An off-centre donor in a flat parabolic wire

The confinement has ω_x = 1. In effective atomic units and without spin, H = ½p² + ½(x − 1)² − 1/r. Enclose E, the second level with even parity under y → −y, in the 2D continuum.

Bounds, including intermediate ones, are rounded outwards (lower ones down, upper ones up). Gaps and percentages come from the printed numbers.

Expanded, H = H₀ − 1/r with H₀ = ½p² + ½x² − x + 0.5. Its normal modes have Ω = 1 along x, and motion along y is free. So its spectrum in the sector starts at E₀ = 0.5.

Dropping the harmonic terms leaves the Coulomb level n = 3/2, so E ≥ −2/9. Giving 0.345p² to the attraction puts its level n = 3/2 at −(2/9)/0.69. Then H₀ − 0.345p² starts at 0.5·√0.31 ≥ 0.2783. Together, E ≥ −0.0438.

To prove E ≥ ε, show that H − ε has at most one negative eigenvalue. For a share t of the kinetic energy, write H − ε = [t(p² + λ²)/2 − 1/r] + W. The bracket is diagonal in the Sturmians, which are Coulomb functions with the common exponent λ and ⟨1/r⟩ = 1. Its entries are tλn − 1, with n = radial nodes + |m| + ½, so only the first few are negative. If W ≥ 0, then W ≥ WP(PWP)⁻¹PW for any projector P (Aronszajn), and with P on a few Sturmians that leaves a finite matrix.

Now P takes all Sturmians with n ≤ N. The upper bound is Rayleigh–Ritz's in the same shells, with its own λ, and both are checked in interval arithmetic.
N | functions | λ | t | lower | upper | gap/binding | seconds, given λ
3/2 | 3 | 1.4 | 0.38 | 0.02 | 0.53 | 1.8 | 0.01
5/2 | 6 | 1.9 | 0.18 | 0.127 | 0.40 | 0.98 | 0.01
9/2 | 15 | 1.9 | 0.148 | 0.192 | 0.269 | 0.28 | 0.02
13/2 | 28 | 1.5 | 0.21 | 0.207 | 0.237 | 0.11 | 0.02
19/2 | 55 | 2 | 0.125 | 0.2158 | 0.2233 | 0.027 | 0.03
27/2 | 105 | 2 | 0.124 | 0.2193 | 0.22087 | 0.0056 | 0.05
39/2 | 210 | 2.5 | 0.082 | 0.220396 | 0.220519 | 4.4e-4 | 0.07
55/2 | 406 | 2.5 | 0.082 | 0.2204910 | 0.22049620 | 1.9e-5 | 0.3
71/2 | 666 | 3 | 0.0587 | 0.22049545 | 0.22049566 | 7.5e-7 | 2
The binding energy obeys 0.27950434 ≤ E₀ − E ≤ 0.27950455, and relative gaps use its lower end. The earlier lower bounds fall short of the best upper one by 158% (free atom) and 95% (shared kinetic energy). For a host like ZnO (mass 0.27, permittivity 8) the energy unit is 115 meV, so this level lies about 32.1 meV below E₀.

Keeping only the lowest angular momenta, at N = 39/2 and the same λ, with t searched afresh:
max abs(m) | its weight in ψ at N = 71/2 (uncertified) | lower | upper
0 | 0.4932 | −0.29 | 1.5
1 | 0.2673 | −0.08 | 0.37
2 | 0.1040 | 0.127 | 0.35
3 | 0.0919 | 0.178 | 0.267
4 | 0.0102 | 0.195 | 0.261

The best Ritz function's moments (uncertified) are ⟨1/r⟩ ≈ 0.708, ⟨x²⟩ ≈ 1.68, ⟨y²⟩ ≈ 6.47 and ⟨x⟩ ≈ 1.07.

Other levels, bounded the same way:
sector | level | lower | upper | level − E ≥ | ≤
odd in y | 1 | 0.21423 | 0.21425 | −0.00627 | −0.00624
even in y | 1 | −1.47159 | −1.47158 | −1.69209 | −1.69207

Varying the offset, which leaves E₀ the same:
offset | binding at least | at most
0.1 | 0.23005 | 0.23009
0.6 | 0.24952 | 0.24955
1 | 0.27950 | 0.27951
1.3 | 0.29521 | 0.29522